Local-energy lower bounds in the ³S sector of (τ⁻, τ⁻, ⁴He)

Particles 1 and 2 are taus of mass 1, and 3 is a ⁴He nucleus of mass 2.098, idealized as nonrelativistic point charges in continuous space. With ħ, e and the tau's mass set to 1,
H = p₁²/2 + p₂²/2 + p₃²/4.196 − 2/r₁ − 2/r₂ + 1/r₁₂,
where r₁ and r₂ are measured from particle 3 and p₃ = −p₁ − p₂.
The ³S sector has L = 0, even parity and antisymmetry in the positions of 1 and 2. Its continuum starts at E∞ = −1.35442220…, the 1s energy of (τ⁻, ⁴He), whose reduced mass is about 0.6772. Bound the bottom E₁ of its spectrum from below without knowing any higher level, with gaps relative to the binding energy B = E∞ − E₁.

Bounds and the final range are rounded outwards (lower ends down, upper ends up). Gaps come from the printed numbers.

Barta's inequality. Exchange symmetry forces a node on r₁ = r₂. Take φ = N exp(−S) with N = (r₂² − r₁²), which needn't be normalizable. Writing ψ = φf gives ⟨H⟩ = ∫ |φ|² Σᵢ|∇ᵢf|²/(2mᵢ) + ⟨Hφ/φ⟩, so E₁ is at least the infimum of the local energy Hφ/φ = V + Σᵢ(ΔᵢS − |∇ᵢS|² + 2∇ᵢS·∇ᵢN/N)/(2mᵢ), as the kinetic energy annihilates N. The poles of the potential V cancel if S's slope in each distance is exactly that pair's reduced mass times its attraction, divided by 1 plus the order of N's zero where that pair meets, here (1049/1549) × 2 and −0.5 × 1/2. That gives S₀ ≈ 1.35442r₁ + 1.35442r₂ − 0.25r₁₂ and, with θᵢ the angle at particle i,
Hφ/φ ≈ −2.771 + 0.339 cos θ₁ + 0.339 cos θ₂ − 0.874 cos θ₃ + (4 + 1.29116 cos θ₃)/(r₁ + r₂),
whose last term is positive and vanishes far out. The rest is least on a straight line, since a stationary triangle would need all three cosines' coefficients to share a strict sign. With particle 1, 2 or 3 in the middle it is −3.645, −3.645 or −1.219, so E₁ ≥ −3.65. Dropping the repulsion and p₃² gives −2.5, which is better. From above, 142 Hylleraas terms give E₁ ≤ −1.475584, which sets the scale B ≈ 0.1212.

Cubic corrections. Take S = S₀ + P/(ℓ² + r₁² + r₂²) with ℓ = 6, where the cubic P leaves those slopes unchanged wherever two particles meet. Hφ/φ is concave in P, so the best P solves a convex problem. Its terms were dropped one at a time, always the one least missed on a sample of triangles. The table admits them in the reverse order, and gives the best bound so far:
term added | E₁ ≥ | gap/B
(r₁³ + r₂³) | −2.66 | 9.8
(r₁ + r₂)(r₁r₂ − r₁₂²) | −2.004 | 4.4
r₁₂² | −1.919 | 3.7
r₁₂³ | −1.787 | 2.6
[r₁r₂(r₁ + r₂ − r₁₂) + r₁₂(r₁² + r₂²)/2] | −1.768 | 2.4
(r₁² + r₂²) | −1.766 | 2.4
With all the terms, ℓ = 0.7 gives −2.007, ℓ = 2 gives −1.888 and ℓ = 10 gives −1.799.

Certificates. Clearing denominators turns Hφ/φ − E into a polynomial of degree 12, and its Bernstein coefficients are checked to be nonnegative on boxes of size and shape that cover all triangles, however large. With P's coefficients rounded, which can cost a little,
P = −1.2(r₁³ + r₂³) proves E₁ ≥ −2.66;
P = −0.51(r₁³ + r₂³) − 0.21(r₁ + r₂)(r₁r₂ − r₁₂²) proves E₁ ≥ −2.005;
P = 0.74r₁₂² − 0.95(r₁³ + r₂³) − 0.16r₁₂³ − 0.33(r₁ + r₂)(r₁r₂ − r₁₂²) proves E₁ ≥ −1.797. On a few triangles, the local energy of S₀ compares as follows with that for the last P, whose three parts use the unrounded slopes:
r₁, r₂, r₁₂ | Hφ/φ for S₀ | S's three slopes | V | terms linear in S | quadratic term | Hφ/φ
2, 4, 2 | −2.76 | 1.08, 0.636, −0.0900 | −1.00 | 1.00 | −1.54 | −1.54
2, 4, 4 | −1.89 | 1.12, 0.647, 0.00143 | −1.250 | 0.982 | −1.325 | −1.593
2, 10, 8 | −3.20 | 1.26, 0.200, 0.0677 | −1.075 | 1.039 | −1.257 | −1.293
2, 10, 12 | −0.99 | 1.41, 0.204, 0.0620 | −1.12 | 0.93 | −1.47 | −1.66
4, 6, 8 | −1.66 | 0.935, 0.450, 0.135 | −0.71 | 0.11 | −0.90 | −1.50
12, 16, 20 | −2.15 | 0.812, 0.358, 0.225 | −0.242 | −0.005 | −0.806 | −1.053

What holds the cubic bound down at ℓ = 6. The dual optimum (uncertified) is a distribution over the triangles where Hφ/φ is least, here with r₁ ≤ r₂. Each row merges nearby triangles and shows the heaviest:
weight | r₁, r₂, r₁₂
40% | 5.2, 16.5, 21.2
35% | infinitely large, as ≈ 0 : 1.00 : 1.00 (flat)
25% | 0.66, 3.11, 2.45 (flat)
< 1% | all others

Higher degrees. Take S = S₀ + P/(ℓ² + r₁² + r₂²)ⁿ, with P of degree 2n + 1 and ℓ from a coarse scan:
n | coefficients | ℓ | E₁ ≥ | gap/B | seconds
1 | 6 | 6 | −1.766 | 2.4 | 1
2 | 23 | 10 | −1.4919 | 0.13 | 6
3 | 55 | 9 | −1.47858 | 0.025 | 30
4 | 106 | 6 | −1.476064 | 0.0040 | 100
So −1.476064 ≤ E₁ ≤ −1.475584. The binding energy lies between 0.121161 and 0.121642.